Temple and Schur bounds for Fe₃ as a triangle

All 3 sites are Fe³⁺ (s = 5/2). H = Σ J Sᵢ·Sⱼ over 3 bonds (model values, cm⁻¹):
J = 11 on 1–2
J = 10 on 2–3
J = 8 on 1–3
Bound E(S), the lowest energy of total spin S, and find the ground state's spin.

Bounds are rounded outwards (lower ones down, upper ones up), and the squared elements w and the terms of Schur's sum are rounded up. Errors and differences come from the printed numbers.

With S(…) summing spins, H is H₀ = 8 S₁·S₃ + 10 S(1,3)·S₂ plus V = S₁·S₂. If S(1,3) has spin a, H₀ has Kambe's levels ε = −a(a+1) + 5 S(S+1) − 113.75. Also S₁·S₂ ≥ −(5/2)×(5/2 + 1) = −8.75.

By Weyl, a sector's nth level is at least its nth ε − 8.75; ρ is this bound for n = 2. Its first Kambe state has ⟨H⟩ = η ≥ E, where each bond of V adds J × projection factors × the dot product of the groups it joins. V's squared elements w to other states follow from 6j symbols, and only nonzero ones are listed. Temple gives E ≥ η − Σw/(ρ − η) if η < ρ. The Schur complement gives E ≥ L if L < ρ and Σ w/(ε − 8.75 − L) ≤ η − L.

S = 3/2, 4 multiplets: a = 4 at ε = −115, 3 at −107, 2 at −101, 1 at −97.
  η = −115 + 1×(1/2)×(−25/2) = −121.25, and ρ = −115.75.
  To a = 3 at −107: w < 2.679
  Temple: E ≥ −121.25 − 2.679/5.5 ≥ −121.738.
  Schur: L = −121.701 works, as 2.679/5.951 ≤ 0.4502 ≤ 0.451.

S = 1/2, 2 multiplets: a = 3 at ε = −122, 2 at −116.
  η = −122 + 1×(1/2)×(−10) = −127, and ρ = −124.75.
  To a = 2 at −116: w = 27/16 = 1.6875
  Temple: E ≥ −127 − 1.6875/2.25 ≥ −127.750.
  Schur: L = −127.594 works, as 1.6875/2.844 ≤ 0.5934 ≤ 0.594.

Diagonalization certifies −121.52015 ≤ E(3/2) ≤ −121.52014. Errors from that upper end, relative to η − E ≈ −121.25 + 121.52014 = 0.27014, with Schur and Ritz keeping the lowest Kambe states exactly:
  Weyl: ≥ −123.75 (825%)
  Temple: ≥ −121.738 (81%)
  1 state: ≥ −121.701 (67%), ≤ −121.25 (100%)
  2 states: ≥ −121.5248 (1.7%), ≤ −121.5110 (3.4%)
  3 states: ≥ −121.52023 (0.033%), ≤ −121.51994 (0.074%)
Second-order perturbation theory, −121.25 − 2.679/8 ≈ −121.585, is too low by 24% of η − E.

For other spins Weyl gives E(5/2) ≥ −108.75 from a = 5, E(7/2) ≥ −73.75 from a = 5, E(9/2) ≥ −28.75 from a = 5, and no less for the rest. So S = 1/2 is lowest, by between −121.52015 + 127 = 5.47985 and −121.52014 + 127.594 = 6.07386 cm⁻¹.